Order of two Bloch levels at Γ in a tetragonal lattice with space group P4/mmm

A particle in the infinite continuum has H = −∇² + V, with

V = 0.3 C₁ − 0.3 C₂
C₁ = cos x + cos y
C₂ = cos x cos z + cos y cos z

The coordinates are the phases bᵢ·r of the cell's reciprocal basis, so ∇² = ∂x² + ∂y² + 1.5∂z², with energies in units of ħ²b₁²/2m. Reciprocal vectors G = (h, j, l) have integer entries, and |G|² = h² + j² + 1.5l².

At Bloch vector k = (0, 0, 0), sector A is even under (x, y, z) → (x, −y, z), and odd under (−x, y, z) and (−x, y, −z). Sector B is even under (−x, y, z) and (x, y, −z), and odd under (y, x, z). Bound their lowest levels, E_A and E_B, and Δ = E_B − E_A.

Bounds are rounded outwards (lower ones down, upper ones up). Percentages and bounds on Δ come from the printed numbers.

Term by term, V ≥ v = −(0.3×2 + 0.3×2) = −1.2.

Sector A has symmetrized waves of kinetic energy 1, 2, 2.5, …, of which ten are needed.

function | kinetic energy t | mean square
f₁ = sin x | 1 | 1/2
f₂ = sin x cos y | 2 | 1/4
f₃ = sin x cos z | 2.5 | 1/4
f₄ = sin x cos y cos z | 3.5 | 1/8
f₅ = sin 2x | 4 | 1/2
f₆ = sin 2x cos y | 5 | 1/4
f₇ = sin x cos 2y | 5 | 1/4
f₈ = sin 2x cos z | 5.5 | 1/4
f₉ = sin 2x cos y cos z | 6.5 | 1/8
f₁₀ = sin x cos 2y cos z | 6.5 | 1/8

C₁f₁ = f₂ + (1/2) f₅
C₂f₁ = f₄ + (1/2) f₈
Vf₁ = 0.3 f₂ − 0.3 f₄ + 0.15 f₅ − 0.15 f₈
C₁f₂ = (1/2) f₁ + (1/2) f₆ + (1/2) f₇
C₂f₂ = (1/2) f₃ + (1/2) f₉ + (1/2) f₁₀
Vf₂ = 0.15 f₁ − 0.15 f₃ + 0.15 f₆ + 0.15 f₇ − 0.15 f₉ − 0.15 f₁₀

So f₁ has energy θ = 1, and squared couplings (after normalization) w₂ = 0.3²/2 = 0.045, w₄ = 0.3²/4 = 0.0225, w₅ = 0.15² = 0.0225 and w₈ = 0.15²/2 = 0.01125. Orthogonal to f₁ and f₂, H ≥ t + v ≥ 2.5 − 1.2 = 1.3. So E = 0.923 is a lower bound if the Schur complement of H − E on f₁ and f₂ is nonnegative. Each other function lowers that by at most the product of its couplings over t + v − E, which leaves 1/2 × [[a, b], [b, c]], with
a = 0.077 − 0.0225/1.377 − 0.0225/1.877 − 0.01125/3.377 ≥ 0.0453
c = 0.5385 − 0.01125/0.377 − 0.0225/2.877 − 0.01125/4.377 ≥ 0.4982
b = 0.15
As a > 0 and ac ≥ b², E_A ≥ 0.923. From above, f₁ + u f₂ has energy (1 + 0.3 u + u²)/(1 + 0.5 u²), and u = −0.29 gives E_A ≤ 0.957.

Sector B starts at t = 1, 2.5, 4, …, of which eight are needed.

function | t | mean square
g₁ = cos x − cos y | 1 | 1
g₂ = cos x cos z − cos y cos z | 2.5 | 1/2
g₃ = cos 2x − cos 2y | 4 | 1
g₄ = cos 2x cos y − cos x cos 2y | 5 | 1/2
g₅ = cos 2x cos z − cos 2y cos z | 5.5 | 1/2
g₆ = cos 2x cos y cos z − cos x cos 2y cos z | 6.5 | 1/4
g₇ = cos 3x − cos 3y | 9 | 1
g₈ = cos 3x cos z − cos 3y cos z | 10.5 | 1/2

C₁g₁ = (1/2) g₃
C₂g₁ = (1/2) g₅
Vg₁ = 0.15 g₃ − 0.15 g₅
C₁g₃ = (1/2) g₁ + g₄ + (1/2) g₇
C₂g₃ = (1/2) g₂ + g₆ + (1/2) g₈
Vg₃ = 0.15 g₁ − 0.15 g₂ + 0.3 g₄ − 0.3 g₆ + 0.15 g₇ − 0.15 g₈

Here θ = 1, and w₃ = 0.15² = 0.0225 and w₅ = 0.15²/2 = 0.01125. Keeping g₁ and g₃, with E = 0.9889 below 2.5 − 1.2:
a = 0.0111 − 0.01125/3.3111 ≥ 0.0077
c = 3.0111 − 0.01125/0.3111 − 0.045/2.8111 − 0.0225/4.3111 − 0.0225/6.8111 − 0.01125/8.3111 ≥ 2.94905
b = 0.15
As a > 0 and ac ≥ b², E_B ≥ 0.9889. From above, g₁ + u g₃ has energy (1 + 0.3 u + 4 u²)/(1 + u²), and u = −0.05 gives E_B ≤ 0.9926.

So far 0.0319 ≤ Δ ≤ 0.0696, which already puts A lower. Now let P project on a sector's n functions of least kinetic energy, listed above or not. Ritz's upper bound ignores the rest. Schur's lower bound keeps the couplings to them, but lowers V to −1.2 among them. Aronszajn's lowers W = V + 1.2 ≥ 0 to WP(PWP)⁻¹PW, and also bounds the second level, which Temple's inequality needs.

sector | n | Ritz (upper) | Schur | Aronszajn | Temple | (upper − best lower)/splitting | time
A | 1 | 1.00 | 0.65 | 0.68 | 0.13 | 592% | 4 ms
A | 3 | 0.957 | 0.922 | 0.924 | 0.897 | 61% | 4 ms
A | 7 | 0.9391 | 0.9348 | 0.9349 | 0.9249 | 7.8% | 4 ms
A | 18 | 0.935842 | 0.935820 | 0.935821 | 0.935671 | 0.039% | 5 ms
A | 43 | 0.93582318 | 0.93582317 | 0.93582317 | 0.93582313 | 1.9×10⁻⁵% | 7 ms
B | 1 | 1.000 | 0.984 | 0.984 | 0.887 | 30% | 4 ms
B | 3 | 0.9926 | 0.9889 | 0.9890 | 0.9847 | 6.7% | 4 ms
B | 7 | 0.989900 | 0.989873 | 0.989873 | 0.989770 | 0.050% | 4 ms
B | 16 | 0.98987714 | 0.98987685 | 0.98987686 | 0.98987473 | 0.00052% | 5 ms

Hence 0.05405368 ≤ Δ ≤ 0.05405397, and A is lower. Among all the levels at this k (uncertified), E_A is shared by bands 3 and 4 and E_B is band 5.

First-order perturbation theory gives Δ = 0, missing the splitting. Second order gives 1 − 0.045/1 − 0.0225/2.5 − 0.0225/3 − 0.01125/4.5 ≈ 0.93600 for A, which is provably too high, by about 0.33% of |Δ|. For B it gives 1 − 0.0225/3 − 0.01125/4.5 ≈ 0.99000, which is provably too high, by about 0.23% of |Δ|.

Against E_B ≈ 0.98987688 (from a more precise calculation), at n = 7 the Ritz value, 0.98989927, is 0.00002239 too high and the Schur bound, 0.98987349, is 0.00000339 too low. The omitted part of the state has mean kinetic energy 9.6 and mean potential −0.1 (uncertified), where the bound assumes −1.2. Giving every omitted function the least of their kinetic energies, 9, makes the Schur bound 0.98987088, which multiplies its error by 1.8.